A characteristic polynomial for atoms coupled to cavities on a star with three arms

The bonds ⟨ij⟩ are 1–2, 1–3, 1–4. N bosonic excitations hop by −Σ t(bᵢ†bⱼ + bⱼ†bᵢ). On sites 2, 3 and 4 a two-level atom holds at most one, at energy δ, and elsewhere a cavity holds any number, at energy 0. Enclose the lowest eigenvalue E₀ for
  (a) N = 4; t = 1; δ = 2
  (b) N = 4; t = 2; δ = 1

Bounds are rounded outwards (lower ones down, upper ones up). Percentages come from the rounded numbers as printed.

(a) Use the symmetric wavefunction ψ of the N positions, labelled by the sites' occupations. A hop from a site with n bosons then carries a factor n. No off-diagonal element is positive, so by Perron–Frobenius some ground state is nonnegative and has every symmetry. Up to the site permutations (2 3 4) and (2 3), the amplitudes (with their weights) are ψ₁ on 4000 (1), ψ₂ on 3100 (12), ψ₃ on 2110 (36), ψ₄ on 1111 (24). The weight w counts the configurations that share an amplitude, times N!/Π nᵢ!. H is symmetric for the squared norm Σ wψ², and ⟨H⟩ = Σ wψ(Hψ)/Σ wψ². On the amplitudes, H acts as
  (Hψ)₁ = −12ψ₂
  (Hψ)₂ = −ψ₁ + 2ψ₂ − 6ψ₃
  (Hψ)₃ = −2ψ₂ + 4ψ₃ − 2ψ₄
  (Hψ)₄ = −3ψ₃ + 6ψ₄
The sums of the principal minors, size by size, are 2 + 4 + 6 = 12; −12 − 4 + 12 + 18 = 14; −48 − 72 − 36 = −156; −216. So q(x) = det(x − H) = x⁴ − 12x³ + 14x² + 156x − 216 = (x² − 2x − 18)(x² − 10x + 12). The factor x² − 2x − 18 first vanishes at 1 − √19 ≈ −3.36 and x² − 10x + 12 first vanishes at 5 − √13 ≈ 1.39. The lowest root is E₀ = 1 − √19 ≈ −3.3589.

(b) Now
  (Hψ)₁ = −24ψ₂
  (Hψ)₂ = −2ψ₁ + ψ₂ − 12ψ₃
  (Hψ)₃ = −4ψ₂ + 2ψ₃ − 4ψ₄
  (Hψ)₄ = −6ψ₃ + 3ψ₄
The minors add to 1 + 2 + 3 = 6; −48 − 46 + 3 − 18 = −109; −96 − 144 − 162 = −402; 864. So q(x) = x⁴ − 6x³ − 109x² + 402x + 864.

Expand about a whole number just below the spectrum: q(−10 + u) = u⁴ − 46u³ + 671u² − 3218u + 1944. The roots u are real because H is Hermitian, and positive because the signs alternate. With cₖ the coefficient of uᵏ, Σ 1/u = −c₁/c₀ and Σ 1/u² = (c₁² − 2c₀c₂)/c₀², and each sum exceeds the term of the lowest root. Σ 1/u = 1609/972 gives E₀ ≥ −9.3959 (Newton's step), and Σ 1/u² = (3218² − 2·1944·671)/1944² gives E₀ ≥ −10 + 1944/√7746676 ≥ −9.3016. The quotient of the sums is a weighted mean of the roots, so E₀ ≤ −10 + 3218·1944/7746676 ≤ −9.1924. The trial state ψ = (12, 5, 2, 1) has Hψ = (−120, −43, −20, −9) and ⟨H⟩ = (−1440 − 2580 − 1440 − 216)/(144 + 300 + 144 + 24) = −473/51 ≤ −9.2745.

Hence −9.3016 ≤ E₀ ≤ −9.2745, a gap of 0.29% of the trial energy's depth below the best unsymmetrized configuration (at 0). Numerically (uncertified) E₀ ≈ −9.2980, so the upper bound has 87% of the slack.